A moment hierarchy for spins 5/2 on a 19-site fragment of the triangular lattice

All 19 sites have spin s = 5/2. H = Σ J Sᵢ·Sⱼ over 33 bonds:
J = 1 on the path 4–5–…–9, 1–4, 1–5, 2–6, 2–7, 3–8, 3–9, 5–10, 6–10, 6–11, 7–11, 7–12, 8–12, 10–11, 10–13, 10–14, 11–12, 11–14, 11–15, 12–15, 12–16, 13–14, 14–15, 14–17, 15–16, 15–17, 17–18, 17–19, 18–19
It has 6.1×10¹⁴ states and 48 site symmetries. Enclose its ground-state energy E₀.

Bounds are rounded outwards (lower ones down, upper ones up). Gaps and percentages come from the printed bounds.

Luttinger–Tisza. As a matrix, J + diag(μ) ⪰ 0 for μ = 1 on {1,3,4,9,18,19}, 1.5 on {2,13,16}, 2.5 on {5,8,17}, 2 on {6,7,10,12,14,15} and 4.5 on {11}. Then H + ½Σ μSᵢ² is a sum of squares, and E₀ ≥ −½Σ μ s(s+1) = −½(6×1×8.75 + 3×1.5×8.75 + 3×2.5×8.75 + 6×2×8.75 + 4.5×8.75) ≥ −150.94. With s² instead, unentangled states have ⟨H⟩ ≥ −107.82.

Or split H into solvable pieces and their symmetry images, and add up the minima. S(A) sums the spins on the sites A:
  S₁₁·S(6,7,10,12,14,15) ≥ −(5/2)×(15 + 1) = −40
  0.5 S(1,4,5)² ≥ 0.5×(1/2)×(3/2) = 0.375; likewise S(3,8,9)² and S(17,18,19)²
  0.5 S(2,6,7)² ≥ 0.5×(1/2)×(3/2) = 0.375; likewise S(10,13,14)² and S(12,15,16)²
  0.5 S(5,6,10)² ≥ 0.5×(1/2)×(3/2) = 0.375; likewise S(7,8,12)² and S(14,15,17)²
Subtract the squares' s(s+1) terms, 13.5×8.75 = 118.125. So E₀ ≥ −40 + 3×0.375 + 3×0.375 + 3×0.375 − 118.125 = −154.75. Luttinger–Tisza's optimum would make 0.5 S(1,4,5)² ≈ 0.00, below its minimum.

Matrix-product states of spin 3/2 keeping 10, 30, 100 and 300 multiplets (64 s) certify E₀ ≤ −122.86, −125.07, −125.74 and −125.84. From below, minimize ⟨H⟩ over moments that obey ⟨O†O⟩ ≥ 0 for O in a growing span of operators, and two commutator conditions that any ground state meets. Quadratics are Sᵢ·Sⱼ, Sᵢ×Sⱼ and the symmetric traceless tensors SᵢᵃSⱼᵇ (also with i = j). Gaps are relative to the best trial energy, −125.84:
  the identity and the 19 spins, which is Luttinger–Tisza with the best μ (27 moments, <0.1 s): E₀ ≥ −150.94, gap 20%
  + quadratics on the 33 bonds (311 moments, 0.2 s): E₀ ≥ −129.50, gap 2.9%
  + quadratics on 78 pairs within distance 2 (884 moments, 1 s): E₀ ≥ −128.49, gap 2.1%
  + quadratics on all 171 pairs (1438 moments, 6 s): E₀ ≥ −128.14, gap 1.8%
  + ⟨[H, Sᵢ·Sⱼ×Sₖ]⟩ = 0 (1438 moments, 6 s): E₀ ≥ −127.97, gap 1.7%
  + ⟨[O†, [H, O]]⟩ ≥ 0 (1438 moments, 18 s): E₀ ≥ −127.70, gap 1.5%
So −6.722 ≤ E₀/19 ≤ −6.623. Entanglement gains at least −107.82 + 125.84 = 18.02, and the enclosure's width, 1.86, is 10% of that.

The quadratics gain 22.8 in reaching −128.14. That bound falls to −130.63 (11% of the gain lost) without Sᵢ·Sⱼ, falls to −146.46 (80% of the gain lost) without Sᵢ×Sⱼ and falls to −128.18 (under 1% of the gain lost) without the tensors.

Uncertified mean ⟨Sᵢ·Sⱼ⟩ in the last relaxation (trial state in brackets), for 69 of the 171 pairs:
  distance 1: −5.46 (−5.75) on 3 pairs like 1–4, −3.30 (−3.05) on 6 pairs like 1–5, −5.66 (−5.82) on 6 pairs like 2–6, −5.15 (−5.39) on 6 pairs like 5–6, 0.47 (1.29) on 3 pairs like 6–7, 0.30 (1.13) on 3 pairs like 6–10, −4.82 (−5.05) on 6 pairs like 6–11
  distance 2: 1.96 (1.88) on 12 pairs like 1–6
  distance 3: −2.40 (−2.24) on 12 pairs like 1–2
  distance 4: −2.05 (−1.99) on 12 pairs like 1–8
The pieces' gap of 23% arises as the trial state's unrounded correlations give S₁₁·S(6,7,10,12,14,15) ≈ −30.3 against −40, 0.5 S(1,4,5)² ≈ 1.28 against 0.375, 0.5 S(2,6,7)² ≈ 2.8 against 0.375 and 0.5 S(5,6,10)² ≈ 3.5 against 0.375.

With ⟨H⟩ at most the trial energy, quadratics and commutators certify that in any ground state ⟨Sᵢ·Sⱼ⟩, averaged over the 3 pairs like 6–7, is in [−2.36, 3.83], which leaves its sign open. Likewise S(S+1) ≤ 23.6, so the total spin is at most 7/2.